The Hartree–Fock weight in B₂H₄, from energy moments

B₂H₄ has the twofold axis z along its middle bond, and its two ends twisted by τ from the planar (yz) form. It has B–H = 1.21 Å, B–B = 1.64 Å, ∠HBB = 122° and τ = 90°. Ĥ is the Coulomb Hamiltonian of 10 electrons (4 more are frozen) in 9 orbitals: 2a² 2b₁² 1b₂² 1b₃² 3a² of Hartree–Fock (RHF) in cc-pVDZ, and the lowest 4 of the 7 virtual combinations closest to the STO-3G space. Its rounded integrals define a finite-basis problem, not the continuum one. Energies are in mEh, with totals counted from E(RHF) = −51.636 Eh. The Fock levels are 2a −741 (68% on B), 2b₁ −627 (52% on H), 1b₂ −489, 1b₃ −489, 3a −437 (78% on B), 2b₂ 200, 2b₃ 200, 3b₁ 616 (61% on B) and 4a 667 (54% on B). Percentages are uncertified weights of orbitals on sets of like atoms and, below, of vectors in excitations i → a of the RHF determinant (only the largest are listed).

ψ is the lowest of 1368 ¹A states (in D₂), with energy E₀. Bound w = |⟨Φ|ψ⟩|², for the RHF determinant Φ, from its Lanczos coefficients a_k (diagonal) and b_k, which encode its energy moments, and a sharp floor under the second level. Bounds are rounded outwards. Widths are taken from the printed bounds; other table entries, intermediate steps and diagnostics use unrounded values.

As exceptions, (V/D)², the share of the variance and the share of the slack come from the printed numbers.

The second ¹A level (48% 1b₂ → 2b₂), rounded down, is β = 273. A verified Cholesky factorization of Ĥ − β plus a rank-one term proves that only ψ lies below it (this step needs the whole matrix, and is not timed below). So w is Φ's whole weight below 273. These are the heaviest excitations in ψ, each with the norm V and mean energy D of its part of ĤΦ, and the first-order weight (V/D)² (all uncertified):
excitation | coupling V | energy D | (V/D)² | weight in ψ
2a 2b₁ → 2b₂ 2b₃ | 52 | 1375 | 0.0014 | 0.0023
1b₂ 1b₃ → 3b₁ 4a | 62 | 1934 | 0.0010 | 0.0014
2b₁ 3a → 3b₁ 4a | 54 | 1867 | 0.00084 | 0.0011
2a² → 2b₂² | 43 | 1235 | 0.0012 | 0.0011
2a² → 2b₃² | 43 | 1235 | 0.0012 | 0.0011

Their V² make up 33% of the variance, b₁² = 199.28². With a₁ = 0, Cantelli's inequality gives w ≥ 273²/(273² + 199.28²) ≈ 0.652. Next, a₂ = 1632.93, so the Ritz values are 816.465 ∓ √(816.465² + 199.28²) = −23.97 and 1656.90. As E₀ is below the first, averaging (Ĥ − 1656.90)² in Φ gives w ≤ (199.28² + 1656.90²)/1680.87² ≈ 0.986 (Gauss). For the other side, the pivots of the Lanczos matrix minus β start from d₁ = −273, with d₂ = 1632.93 − 273 + 199.28²/273 = 1505.4. Closing the chain with a* = β + b₂²/d₂ = 273 + 452.59²/1505.4 = 409.1 makes β an eigenvalue, with the levels −33, 273 and 1802 (Gauss–Radau) and the lowest eigenvector (1, −0.1657, 0.1696). No spectrum with these moments has less weight below β (Chebyshev–Markov–Stieltjes), so w ≥ 1/(1 + 0.1657² + 0.1696²) ≈ 0.946.

Repeating this for 9 steps (6 ms to find a_k and b_k), the lowest levels also enclose E₀ (Lehmann, Ritz). The last column uses the uncertified w = 0.98125:
k | a_k | b_k | d_k | a* | E₀ ≥ | E₀ ≤ | w ≥ | w ≤ | width/(1 − w)
1 | 0 | 199 | −273 | 128 | −145.5 | 0 | 0.652 | 1 | 19
2 | 1633 | 453 | 1505 | 409 | −33.1 | −23.9 | 0.946 | 0.986 | 2.1
3 | 1866 | 926 | 1457 | 862 | −27.6 | −25.6 | 0.972 | 0.983 | 0.59
4 | 2766 | 999 | 1904 | 797 | −26.35 | −25.96 | 0.9793 | 0.9819 | 0.14
5 | 2445 | 1280 | 1648 | 1267 | −26.16 | −26.03 | 0.98061 | 0.98153 | 0.049
6 | 3070 | 1448 | 1803 | 1436 | −26.105 | −26.061 | 0.98101 | 0.98140 | 0.021
7 | 3385 | 1676 | 1949 | 1714 | −26.089 | −26.071 | 0.98116 | 0.98134 | 0.0096
8 | 3179 | 1555 | 1466 | 1924 | −26.0836 | −26.0760 | 0.981207 | 0.981292 | 0.0045
9 | 3486 | 1380 | 1563 | 1493 | −26.0815 | −26.0785 | 0.981230 | 0.981268 | 0.0020

At k = 3, 84% of the slack is in the lower bound, whose spectrum puts 0.013 at 273. The true second level has no weight, and the heaviest excited levels have 0.0013 at 736 (55% 3a → 4a), 0.0021 at 880 (29% 2b₁ → 3b₁) and 0.0013 at 1154 (27% 2a 2b₁ → 2b₂ 2b₃), uncertified. Lowering β to 123 or 34 would leave w ≥ 0.948 or 0.819. Knowing E₀ = −26.08 would give Eckart's w ≥ 273/299.08 ≈ 0.912, and Gordon's w ≤ 1/(1 + (26.08/199.28)²) ≈ 0.984, and then [0.9763, 0.9817] at k = 2, [0.9802, 0.9815] at k = 3 and [0.98104, 0.98132] at k = 4.

Varying B–H, with new orbitals each time:
B–H | b₁ | a₂ | b₂ | β | w ≥ (Cantelli) | w at k = 2 | w later | heaviest excitation
1.21 Å | 199 | 1633 | 453 | 273 | 0.652 | [0.946, 0.986] | [0.9793, 0.9819] at k = 4 | 0.23% 2a 2b₁ → 2b₂ 2b₃
1.40 Å | 212 | 1307 | 375 | 234 | 0.549 | [0.919, 0.976] | [0.9666, 0.9704] at k = 4 | 0.30% 2b₁ 3a → 3b₁ 4a
1.60 Å | 224 | 1049 | 366 | 190 | 0.417 | [0.854, 0.960] | [0.9454, 0.9482] at k = 5 | 0.61% 2b₁ 3a → 3b₁ 4a
1.90 Å | 251 | 778 | 399 | 113 | 0.168 | [0.633, 0.921] | [0.8778, 0.8812] at k = 6 | 1.3% 2b₁ 3a → 3b₁ 4a

So w falls at each step from 1.21 Å to 1.90 Å.